Casimir bounds for Cu₉ as a gyroelongated square pyramid

All 9 sites are Cu²⁺ (s = 1/2). H = Σ J Sᵢ·Sⱼ over 20 bonds (model values, cm⁻¹):
J = 20 on the path 1–2–…–8, 1–4, 1–5, 1–6, 1–9, 2–6, 2–7, 2–9, 3–7, 3–8, 3–9, 4–8, 4–9, 5–8
Bound E₀, the lowest of its 512 energies, by splitting H into solvable pieces.

Bounds are rounded outwards (lower ones down, upper ones up). Gaps, the slack and its shares come from the printed numbers.

If H is a sum of pieces, E₀ is at least the sum of their lowest eigenvalues. S(A) sums the spins on the sites A, so S(A)² = Σ s(s+1) + 2Σ Sᵢ·Sⱼ. Two such spins of sizes a and b, coupled to c (written a ⊗ b → c), have S(A)·S(B) = [c(c+1) − a(a+1) − b(b+1)]/2. Images are under the 8 symmetries generated by (2 4)(5 6)(7 8) and (1 2 3 4)(5 6 7 8).

Minimizing each bond, E₀ ≥ −20×20×(1/2)×(1/2 + 1) = −300. That would need S₁·S(2,4,5,6,9) = −5×0.75 = −3.75, below its minimum −1.75.

A star is a site with some of its neighbours. A linear program shares the couplings among stars:
  10 S₁·S(2,4,5,6,9) ≥ −10×(1/2)×(5/2 + 1) = −17.5; likewise S₂·S(1,3,6,7,9), S₃·S(2,4,7,8,9) and S₄·S(1,3,5,8,9)
  10 S₅·S(1,4,6,8) ≥ −10×(1/2)×(2 + 1) = −15; likewise S₆·S(1,2,5,7), S₇·S(2,3,6,8) and S₈·S(3,4,5,7)
  10 S₉·S(1,2,3,4) ≥ −10×(1/2)×(2 + 1) = −15
Pairs in several pieces get their full J: 2×10 = 20 on 1–2, 1–5, 1–9, 5–6 (and pairs equivalent by symmetry). So E₀ ≥ −4×17.5 − 4×15 − 15 = −145. No weights do better: ⟨Sᵢ·Sⱼ⟩ = −0.4375 on 1–2, 1–4, 2–3, 3–4; −0.25 on 1–5, 1–6, 2–6, 2–7, 3–7, 3–8, 4–5, 4–8; −0.375 on 1–9, 2–9, 3–9, 4–9; −0.5 on 5–6, 5–8, 6–7, 7–8 obeys all such inequalities at this energy. But it makes S(1,2,9)² = 2.25 + 2×(−0.4375 − 2×0.375) = −0.125, below its minimum 0.75.

Adding triangles:
  5 S₁·S(2,4) ≥ −5×(1/2)×(1 + 1) = −5; likewise S₂·S(1,3), S₃·S(2,4) and S₄·S(1,3)
  5 S(1,2,9)² ≥ 5×(1/2)×(3/2) = 3.75; likewise S(1,4,9)², S(2,3,9)² and S(3,4,9)²
  10 S(1,5,6)² ≥ 10×(1/2)×(3/2) = 7.5; likewise S(2,6,7)², S(3,7,8)² and S(4,5,8)²
Pairs in several pieces get their full J: 10 + 2×5 = 20 on 1–2; 2×10 = 20 on 1–9 (and pairs equivalent by symmetry). Subtract the squares' s(s+1) terms, 180×0.75 = 135. So E₀ ≥ −4×5 + 4×3.75 + 4×7.5 − 135 = −110. Bicliques such as S(1,3)·S(2,4,9) gain nothing.

S(A)², S(B)² and S(A)·S(B) commute, so mixed pieces are solvable too, bonded or not:
  (11/2) S(1…9)² ≥ (11/2)×(1/2)×(3/2) = 33/8
  (33/10) S₁·S(2,4,5,6,9) + (11/20) S(2,4,5,6,9)² is least at 1/2 ⊗ 3/2 → 1: (33/10)×(−5/4) + (11/20)×(15/4) = −33/16 [4 images]
  −(71/20) S₅·S(2,3,7,9) + (7/8) S(2,3,7,9)² is least at 1/2 ⊗ 1 → 3/2: −(71/20)×(1/2) + (7/8)×2 = −1/40 [4 images]
  −(57/5) S₉·S(5,6,7,8) + (57/20) S(5,6,7,8)² is least at 1/2 ⊗ 1 → 3/2: −(57/5)×(1/2) + (57/20)×2 = 0
  −(33/5) S₁·S(3,7,8) + (11/10) S(3,7,8)² is least at 1/2 ⊗ 3/2 → 2: −(33/5)×(3/4) + (11/10)×(15/4) = −33/40 [4 images]
  −(39/20) S₅·S(2,3,7) + (13/40) S(2,3,7)² is least at 1/2 ⊗ 3/2 → 2: −(39/20)×(3/4) + (13/40)×(15/4) = −39/160 [4 images]
  −(57/10) S₅·S₇ ≥ −(57/10)×(1/2)×(1/2) = −57/40; likewise S₆·S₈
Pairs in several pieces get their full J: 11 + 2×33/10 + 7/4 + 13/20 = 20 on 1–2; 11 + 2×11/10 − 2×33/5 = 0 on 1–3; 11 + 33/10 + 11/5 + 7/4 + 11/10 + 13/20 = 20 on 1–5; 11 + 11/10 − 39/20 − 71/20 − 33/5 = 0 on 1–7; 11 + 33/10 + 2×7/4 + 2×11/10 = 20 on 1–9; 11 + 57/10 + 11/5 + 11/10 = 20 on 5–6; 11 + 57/10 − 2×39/20 − 2×71/20 − 57/10 = 0 on 5–7; 11 + 7/4 + 2×11/10 − 71/20 − 57/5 = 0 on 5–9 (and pairs equivalent by symmetry). Subtract the squares' s(s+1) terms, 103×(3/4) = 309/4. So E₀ ≥ 33/8 − 4×33/16 − 4×1/40 − 4×33/40 − 4×39/160 − 2×57/40 − 309/4 = −443/5.

Any state's mean energy bounds E₀ from above. A collinear state with 2, 4, 5, 7 down frustrates 1–6, 1–9, 2–7, 3–8, 3–9, 4–5 and gives −14×5 + 6×5 = −40. In a coupled state Sᵢ acts as gᵢS(A) (projection theorem), with g = 1 at first. Joining A to B adds the energy K times the product S(A)·S(B), where K = Σ J gᵢgⱼ over the bonds between them:
  Align S(1,3) to 1: g = 1/2.
  Align S(2,4) to 1: g = 1/2.
  Align S(5,7) to 1: g = 1/2.
  Align S(6,8) to 1: g = 1/2.
  S(1,3) with S(2,4), 1 ⊗ 1 → 0: product (0 − 2 − 2)/2 = −2, K = 4×20×(1/2)×(1/2) = 20, energy −40.
  S(5,7) with S(6,8), 1 ⊗ 1 → 0: product (0 − 2 − 2)/2 = −2, K = 4×20×(1/2)×(1/2) = 20, energy −40.
So E₀ ≤ −2×40 = −80, with S = 1/2 carried by S₉.

method | certified E₀ | relative gap to −83.175
20 bonds | ≥ −300.000 | 261%
+ 159 stars | ≥ −145.000 | 74%
+ 12 triangles | ≥ −110.000 | 32%
+ 20 bicliques | ≥ −110.000 | 32%
20 pieces as above | ≥ −88.600 | 6.5%
best mixed pieces found (<0.1 s) | ≥ −88.572 | 6.5%
SDP, ⟨O†O⟩ ≥ 0 for O linear in the spins (8 moments, <0.1 s) | ≥ −130.001 | 56%
SDP, O quadratic (67 moments, 0.1 s) | ≥ −90.674 | 9.0%
collinear | ≤ −40.000 | 52%
coupled | ≤ −80.000 | 3.8%
diagonalization (blocks ≤ 48, <0.1 s) | −83.176 to −83.175 | 0

Uncertified ⟨Sᵢ·Sⱼ⟩, averaged over images, in the ground state (coupled state in brackets): −0.434 (−0.500) on 1–2, −0.074 (0.000) on 1–5, −0.024 (0.000) on 1–9, −0.434 (−0.500) on 5–6. The last split's slack, −83.175 + 88.6 = 5.425, divides among its pieces by how far their means in that state (from unrounded correlations) exceed their minima:
piece | mean | minimum | share with images
−3.55 S₅·S(2,3,7,9) + 0.875 S(2,3,7,9)² | 0.526 | −0.025 | 41%
3.3 S₁·S(2,4,5,6,9) + 0.55 S(2,4,5,6,9)² | −1.724 | −2.0625 | 25%
−6.6 S₁·S(3,7,8) + 1.1 S(3,7,8)² | −0.61 | −0.825 | 16%
−5.7 S₅·S₇ | −1.17 | −1.425 | 9%
−1.95 S₅·S(2,3,7) + 0.325 S(2,3,7)² | −0.178 | −39/160 | 5%
−11.4 S₉·S(5,6,7,8) + 2.85 S(5,6,7,8)² | 0.25 | 0 | 5%
5.5 S(1…9)² | 4.125 | 4.125 | 0%
Rounding makes the shares total 101%.

Diagonalization finds S = 1/2 for the ground state. It puts other total spins, led by 3/2, above −62.751, so at least 20.424 cm⁻¹ higher.